Lattice gas on the edge-decorated honeycomb lattice, with V₁, V₂ and ε_A

The infinite edge-decorated honeycomb lattice has sites (2,0), (0,2) of type A and (3,0), (1,1), (0,3) of type B, repeated with periods (2,2) and (−2,4), with metric R² = x² + xy + y². Each site has an occupation n = 0 or 1, and H = Σ V nᵢnⱼ, counting each pair once, with couplings labelled by symmetry class. A particle also costs ε_A on type A.

class | R² | example | pairs per site
1 | 1 | (2,0) to (1,1), A–B | 6/5
2 | 3 | (3,0) to (1,1), B–B | 6/5

Bound the least energy per site E₀ at each density θ from 0 to 1, for (V₁, V₂, ε_A) = (4, 3, 4), (3, 3, 2) and (5, 2, 1).

With spatial averages θ = ⟨n⟩ and P = ⟨nᵢnⱼ⟩, the energy per site is E = (6/5)V₁P₁ + (6/5)V₂P₂ + (2/5)ε_A θ_A. An inequality that holds in every state of a small cluster can be averaged over all the cluster's symmetry images. That makes it a linear constraint on these moments in any configuration, periodic or not. Below, a, b, c, … are the values on a cluster's sites, in order, and brackets give the classes of their pairs. Coexisting domains of two structures attain the chord between their points (θ, E). Kanamori's method proves a chord to be E₀ by writing E minus the chord as a sum of nonnegative terms. Overall θ = (2θ_A + 3θ_B)/5.

For (4, 3, 4), E = (8/5)θ_A + (24/5)P₁ + (18/5)P₂. A search of periodic cells suggests these structures, with moments (θ_A, θ_B, P₁, P₂):
I: the empty lattice; (0, 0, 0, 0); θ = 0, E = 0
II: particles only where x + 2y ≡ 0 mod 6 (5-site cell); (0, 1/3, 0, 0); θ = 1/5, E = 0
III: particles only where x + y ≡ 1 mod 2 (5-site cell); (0, 2/3, 0, 1/3); θ = 2/5, E = 6/5
IV: vacancies only where y ≡ 1 mod 2 (5-site cell); (1, 1/3, 1/3, 0); θ = 3/5, E = 16/5
V: vacancies only where 2x + y ≡ 0 mod 6 (5-site cell); (1, 2/3, 2/3, 1/3); θ = 4/5, E = 6
VI: the full lattice; (1, 1, 1, 1); θ = 1, E = 10

Chord I–II is exact, as E = (8/5)θ_A + (24/5)P₁ + (18/5)P₂ ≥ 0.
On the centred triangle a (2,−1), b (2,0), c (3,0), d (1,1) [types BABB; ab, bc, bd in class 1; ac, ad, cd in 2], the integer N = a+b+c+d has ⟨N⟩ = θ_A + 3θ_B and ⟨N²⟩ = θ_A + 3θ_B + 6P₁ + 6P₂, so (N−1)(N−2) ≥ 0 gives L₁ = 1 − θ_A − 3θ_B + 3P₁ + 3P₂ ≥ 0.
Chord II–III is exact, as E − (6θ − 6/5) = (6/5)L₁ + (2/5)θ_A + (6/5)P₁ ≥ 0.
On the triangle a (2,0), b (3,0), c (1,1) [types ABB; ab, ac in 1; bc in 2], (a+b+c−1)(a+b+c−2) ≥ 0 gives L₂ = 1 − θ_A − 2θ_B + 2P₁ + P₂ ≥ 0.
On the sites of L₁, N = a+b+c+d has ⟨N⟩ = θ_A + 3θ_B and ⟨N²⟩ = θ_A + 3θ_B + 6P₁ + 6P₂, so (N−2)(N−3) ≥ 0 gives L₃ = 3 − 2θ_A − 6θ_B + 3P₁ + 3P₂ ≥ 0.
Chord III–IV is exact, as E − (10θ − 14/5) = (2/5)L₁ + (6/5)L₂ + (2/5)L₃ ≥ 0.
On (2,0), (1,1) [types AB; in class 1], L₄ = ⟨(1−a)(1−b)⟩ = 1 − θ_A − θ_B + P₁ ≥ 0.
Chord IV–V is exact, as E − (14θ − 26/5) = (6/5)L₃ + (6/5)L₄ + (2/5)(1 − θ_A) ≥ 0.
On (3,0), (1,1) [types BB; in class 2], L₅ = ⟨(1−a)(1−b)⟩ = 1 − 2θ_B + P₂ ≥ 0.
Chord V–VI is exact, as E − (20θ − 10) = (24/5)L₄ + (18/5)L₅ + (8/5)(1 − θ_A) ≥ 0.

So at chemical potential μ the ground state has θ = 1/5 for 0 < μ < 6, θ = 2/5 for 6 < μ < 10, θ = 3/5 for 10 < μ < 14 and θ = 4/5 for 14 < μ < 20. A linear program at fixed θ also bounds E₀, starting from the range that the one-site moments leave each term alone (Fréchet's inequalities). The table gives its bound at the θ of II, III, IV and V as larger clusters are admitted, and the worst gap there, relative to the 98/125 by which III beats a random arrangement with the same θ, which has E = 248/125.

θ | 1/5 | 2/5 | 3/5 | 4/5 | gap
each term alone (Fréchet) | 0 | 2/5 | 12/5 | 6 | 102%
plus L on ≤ 3 sites | 0 | 1 | 3 | 6 | 26%
plus L on ≤ 4 sites | 0 | 6/5 | 16/5 | 6 | 0

For (3, 3, 2), E = (4/5)θ_A + (18/5)P₁ + (18/5)P₂. The candidates are:
I: θ = 0, E = 0
II: θ = 1/5, E = 0
VII: particles on type A and vacancies on type B; (1, 0, 0, 0); θ = 2/5, E = 4/5
IV: θ = 3/5, E = 2
V: θ = 4/5, E = 22/5
VI: θ = 1, E = 8

Chord I–II is exact, as E = (4/5)θ_A + (18/5)P₁ + (18/5)P₂ ≥ 0.
Chord II–VII is exact, as E − (4θ − 4/5) = (4/5)L₁ + (6/5)P₁ + (6/5)P₂ ≥ 0.
Chord VII–IV is exact, as E − (6θ − 8/5) = (2/5)L₁ + (6/5)L₂ + (6/5)P₂ ≥ 0.
Chord IV–V is exact, as E − (12θ − 26/5) = (6/5)L₃ + (8/5)(1 − θ_A) ≥ 0.
Chord V–VI is exact, as E − (18θ − 10) = (18/5)L₄ + (18/5)L₅ + (14/5)(1 − θ_A) ≥ 0.
So θ = 1/5 for 0 < μ < 4, θ = 2/5 for 4 < μ < 6, θ = 3/5 for 6 < μ < 12 and θ = 4/5 for 12 < μ < 18.

For (5, 2, 1), E = (2/5)θ_A + 6P₁ + (12/5)P₂. The candidates are:
I: θ = 0, E = 0
II: θ = 1/5, E = 0
VII: θ = 2/5, E = 2/5
VIII: vacancies on type A and particles on type B; (0, 1, 0, 1); θ = 3/5, E = 12/5
V: θ = 4/5, E = 26/5
VI: θ = 1, E = 44/5

Chord I–II is exact, as E = (2/5)θ_A + 6P₁ + (12/5)P₂ ≥ 0.
Chord II–VII is exact, as E − (2θ − 2/5) = (2/5)L₁ + (24/5)P₁ + (6/5)P₂ ≥ 0.
Chord VII–VIII is exact, as E − (10θ − 18/5) = (12/5)L₂ + (6/5)L₄ ≥ 0.
Chord VIII–V is exact, as E − (14θ − 6) = (4/5)L₃ + (18/5)L₄ ≥ 0.
Chord V–VI is exact, as E − (18θ − 46/5) = 6L₄ + (12/5)L₅ + (4/5)(1 − θ_A) ≥ 0.
So θ = 1/5 for 0 < μ < 2, θ = 2/5 for 2 < μ < 10, θ = 3/5 for 10 < μ < 14 and θ = 4/5 for 14 < μ < 18.

The searches whose results were kept took 0.4 s.